Delsarte–Yudin bounds for 52 axes on ℝP³ with the long-range repulsion −√r

N = 52 undirected axes in ℝ⁴ act as classical particles. Two at an angle θ have the distance r = sin θ. (As unit quaternions they are orientations of a rigid body, and θ is half the rotation angle.) The energy E sums −√r over all 1326 pairs, and E₀ is its minimum.

Bounds are rounded outwards (lower ones down, upper ones up). Gaps come from the printed bounds, and shares of the gap are rounded so that they add up.

With t = cos²θ, a pair has f(t) = −(1 − t)^(1/4). The zonal polynomials of ℝP³ are P₁ = (4t − 1)/3, P₂ = (16t² − 12t + 1)/5, P₃ = (64t³ − 80t² + 24t − 1)/7, P₄ = (256t⁴ − 448t³ + 240t² − 40t + 1)/9, P₅ = (1024t⁵ − 2304t⁴ + 1792t³ − 560t² + 60t − 1)/11, … By the addition theorem, each structure factor S_k = 1 + (1/26) Σ_pairs P_k(t) is a sum of squares. For h = Σ c_k P_k,
E = 1352 c₀ − 26 h(1) + Σ_pairs (f − h) + 26 Σ_(k≥1) c_k S_k,
so E₀ ≥ 1352 c₀ − 26 h(1) if h ≤ f and c₁, c₂, … ≥ 0.

Where should h touch f? The uniform moments are ⟨t^j⟩ = 1/4, 1/8, 5/64, 7/128, 21/512, … If S₁ to S_m vanished, a particle's 51 partners would have Σ t^j = 52⟨t^j⟩ − 1 = 12, 11/2, 49/16, 59/32, 145/128, … up to j = m. Rule m, the Gauss or Radau quadrature for these sums, puts w partners at each root t of a polynomial. As f's derivatives are nonnegative, its Hermite interpolant there is an h ≤ f. Each has c_k ≥ 0, and proves E₀ ≥ 26 Σ w f. The last column is the rule's own 1 + Σ w P_(m+1)(t), which no real configuration can make negative. All entries are calculated from the unrounded t and w.
m | polynomial | t (w) | f(t) | lower bound | S_(m+1)
1 | 17t − 4 | 4/17 (51) | −0.9351 | −1240.0 | −8.6
2 | t(24t − 11) | 0 (24.82), 11/24 (26.18) | −1.000, −0.8579 | −1229.27 | −5.0
3 | 168t² − 111t + 8 | 0.082 (35.27), 0.578 (15.73) | −0.9787, −0.8058 | −1227.107 | −2.3
4 | t(128t² − 104t + 15) | 0 (14.73), 3/16 (24.38), 5/8 (11.89) | −1.000, −0.9494, −0.7825 | −1226.7330 | 0.59
At m = 5, 272t³ − 200t² + 18t + 1 has a root outside (0, 1). Rule 4 has S₆ = 5.1, S₇ = −2.2, S₈ = 1.1, S₉ = 1.0, S₁₀ = 1.3.

For an explicit h of degree 4, round the nodes to 0, 0.2, 0.2, 0.6, 0.6 (doubled where h is tangent). Calculated unrounded and shown to 7 decimals, f's divided differences are
order 0: −1, −0.9457416, −0.9457416, −0.7952707, −0.7952707
order 1: 0.271292, 0.2955443, 0.3761772, 0.4970442
order 2: 0.1212615, 0.2015824, 0.3021675
order 3: 0.1338681, 0.2514629
order 4: 0.1959912
h = −1 + 0.271292t + 0.1212615t(t − 0.2) + 0.1338681t(t − 0.2)² + 0.1959912t(t − 0.2)²(t − 0.6)
= −1 + 0.2476906t + 0.1225918t² − 0.0621231t³ + 0.1959912t⁴
= −0.9168885 + 0.2928273 P₁ + 0.0906022 P₂ + 0.0307192 P₃ + 0.0068903 P₄.
Here f − h = t(t − 0.2)²(t − 0.6)² f⁽⁵⁾(ξ)/120 ≥ 0, h(1) = −0.4958495 and E₀ ≥ −1226.742.

Rule 4 violates S₇ ≥ 0. Linear programs go further, with h ≤ f proved in interval arithmetic.
degree | k > 4 held at S_k ≈ 0 | nearest shells t (w) with w ≥ 0.01, uncertified | lower bound | next S_k ≤ −0.002 (k ≤ 18) | seconds
7 | 7 | 0.017 (18.49), 0.213 (21.06), 0.63 (11.45) | −1226.7150 | S₈ = −1.2 | 0.05
8 | 7, 8 | 0.087 (13.07), 0.248 (15.48), 0.633 (11.1) | −1226.7049 | S₁₁ = −0.092 | 0.05
11 | 7, 8, 11 | 0.089 (12.97), 0.248 (15.35), 0.633 (11.1) | −1226.7048 | – | 0.06

The best of 1000 numerical descents has, numerically, 18 kinds of site, with t from 5×10⁻⁷ to 0.696. Its verified energy gives −1226.7048 ≤ E₀ ≤ −1226.6528. Random positions average −1213.70, so the correlation energy (the amount that the upper bound saves) is 12.95. Relative to the correlation energy, the gap is 103% at degree 1, 20% at 2, 3.5% at 3, 0.62% at 4, 0.48% at 7, 0.40% at 8 and 0.40% at 11.

Of the remaining gap of 0.0520, Σ (f − h) supplies 47.8% (all shares are uncertified, and from unrounded values). Here the trial's pairs are assigned to the relaxed optimum's nearest shell in t:
r | partners, relaxed | partners, trial | share of gap
0.606 | 11.1 | 11.31 | 40.9%
0.867 | 15.4 | 13.85 | 6.5%
0.955 | 13.0 | 12.81 | 0.3%
1.000 | 11.6 | 13.04 | 0.1%
The S_k supply 52.2%. Forbidding P_k at degree 11 adds the last column to the relative gap. A 0 means zero within the solvers' tolerance.
k | c_k | relaxed S_k | trial S_k | share of gap | loss
1 | 0.293 | 0 | 2.4×10⁻⁵ | 0.4% | 643%
2 | 0.0918 | 0 | 0.00050 | 2.3% | 88%
3 | 0.0318 | 0 | 0.0075 | 12.0% | 18%
4 | 0.00735 | 0 | 0.041 | 15.1% | 2.8%
5 | 0 | 1.1 | 1.4 | 0% | 0
6 | 0 | 3.5 | 2.7 | 0% | 0
7 | 0.000776 | 0 | 0.27 | 10.5% | 0.22%
8 | 0.000435 | 0 | 0.47 | 10.2% | 0.079%
9 | 0 | 0.46 | 0.62 | 0% | 0
10 | 0 | 2.9 | 1.7 | 0% | 0
11 | 3.22×10⁻⁵ | 0 | 1.1 | 1.7% | 0.00056%

No slack term can exceed the gap, so a ground state has every r ≥ 0.25 (by interval bounds on the last f − h; the trial's least is 0.551) and S₁ ≤ 0.0520/(26c₁) ≤ 0.0069.